Jaynes–Cummings–Hubbard model on the square–octagon lattice at filling 1

Each site of the infinite square–octagon lattice (the 4.8.8 tiling, whose squares are joined by link bonds) holds any number of photons a, and one two-level atom with lowering operator σ, so that n = a†a + σ†σ counts excitations. A site has 2 square bonds and 1 link bond.
H = −Σ_square K_ij − ½ Σ_link K_ij + Σ u_i, with K_ij = a_i†a_j + h.c. and u = −30(a†σ + σ†a).
Bound e, the lowest energy per site at mean density ⟨n⟩ = 1.

Bounds and percentage ranges are rounded outwards (lower ends down, upper ends up). Gaps and other percentages come from the printed numbers.

Anderson's bound writes H as a sum of overlapping cluster Hamiltonians h, each at least its lowest level. A chemical potential handles the density: replacing u by v = u + 16n shifts e by 16. Each h conserves N = Σ n, so small N can be diagonalized (levels at or near the minimum are rounded down, to certified floors). For the tail of large N, h is bounded by a sum of one-site floors, since ±K_ij ≤ n_i + n_j, and a tangent to the lower polariton, −30√n, gives u ≥ −45/2 − 10n.
A square bond has h = −K₁₂ + 0.4(v₁ + v₂). On |σ, σ⟩, |a, σ⟩, |a, a⟩, |aσ, 0⟩, |a², 0⟩ (symmetrized) it is [12.8, −12√2, 0, 0, 0; −12√2, 12.8, −12√2, −1, 0; 0, −12√2, 12.8, 0, −2; 0, −1, 0, 12.8, −12√2; 0, 0, −2, −12√2, 12.8]. For N = 0…4 the lowest levels are 0, −6.11, −11.4038, −11.362, −10.58. For whole n the floor is 1.4n − 9 ≥ 1.4n − 9 on each end, so h ≥ 1.4N − 18, which is at least −11 from N = 5 on.
A link bond has 1/2 times the h of a square bond.
So e ≥ −16 − 11.4038 + 1/2 × (−5.7019) ≥ −30.255.

For the star of bonds around a site, let h be 0.82u + 18.22n at the centre, plus the mean of 0.13u + 3.71n − K over its 2 square neighbours, plus 0.05u + 1.45n − 0.25K for its link neighbour. For N = 0…7 the lowest levels are 0, −6.416, −6.58, −6.685, −6.7345, −5.964, −5.121, −4.221, and none is below −3.275 from there to N = 22. For whole n the floor is 8.77n − 18.45 ≥ 0.7n − 18.45 on the centre, 0.705n − 1.4625 ≥ 0.7n − 1.4625 on each of 2 tips and 0.7n − 1.125 ≥ 0.7n − 1.125 on one tip, so h ≥ 0.7N − 22.5, which is at least −6.4 from N = 23 on. The stars add up to H with u replaced by u + 23.38n, so e ≥ −23.38 − 6.7345 ≥ −30.115.

Trial states bound e from above. The best Gutzwiller product of one-site states that was found has n = 1. On-site energy −30 and hopping 0 give e ≤ −30.000. Products of clusters of 2 sites, holding 1/2 of the square bonds, give −30.041. Those of 4 sites, holding all the square bonds, give −30.084. A pair gas starts from n = 1 everywhere, each site in its lowest state, with energy −30. Exciting a bond to the normalized first-order correction to its two sites costs Δ = 300/17, with matrix element τ = 1.213 and 0.6063 on square and link bonds. Let ψ be the square root of a distribution that excites disjoint bonds with weight y² each, y = 0.068 and 0.034. As ψ ≥ 0 and no off-diagonal element of H is positive, other hops can be dropped, and a bond that is excited with probability w adds at most w(Δ − 2τ/y). The monomer–dimer recursion gives w ≥ 0.004550 and 0.001133. With 1 and 1/2 bonds per site that adds at most −0.092, so e ≤ −30.092.

In the table, a cluster's bonds first have equal weights within a class, each with its share of its ends. Then each u, n and bond gets its own weight. The chemical potential is optimized for every entry. Sectors up to the listed N (lower for a row's smaller clusters) are certified one by one, on symmetric states, which hold the lowest level by Perron–Frobenius. An asterisk means that the tail's floor is reached, so a higher N could do better. Gaps from the reweighted bounds to −30.092 are relative to T = 0.183, the size of the retained hopping energy in the pair gas.
clusters | sites | N ≤ | states in the largest sector | e ≥ (equal) | e ≥ (reweighted) | gap | seconds
bonds | 2, 2 | 18 | 37 | −30.255 | −30.255 | 89% | 0.1
pairs of adjacent bonds of one class + link bonds | 3, 2 | 16 | 529 | −30.192 | −30.170 | 43% | 1
stars | 4 | 21 | 12846 | −30.140 | −30.115* | 13% | 7
4-rings + link bonds | 4, 2 | 10 | 398 | −30.159 | −30.156 | 35% | 0.4

For the stars, leaving the weights of n or of u unoptimized gives −30.134 or −30.140. With all weights free, also making equivalent sites agree on every P(n) up to n = 4 gives −30.111. Thus −30.111 ≤ e ≤ −30.092, and the Gutzwiller bound is too high by 50% to 61% of T.

With the hopping scaled by s, using reweighted 4-rings + link bonds:
s | e ≥ | Gutzwiller e ≤
1/4 | −30.010 | −30.000
1/2 | −30.039 | −30.000
3/4 | −30.087 | −30.000
5/4 | −30.247 | −30.000
3/2 | −30.359 | −30.000
2 | −30.652 | −30.005
As e is concave in s, the true hopping energy at s = 1 is at least (−30.359 + 30.092)/0.5 = −0.534 and at most (−30.092 + 30.01)/0.75 < −0.109.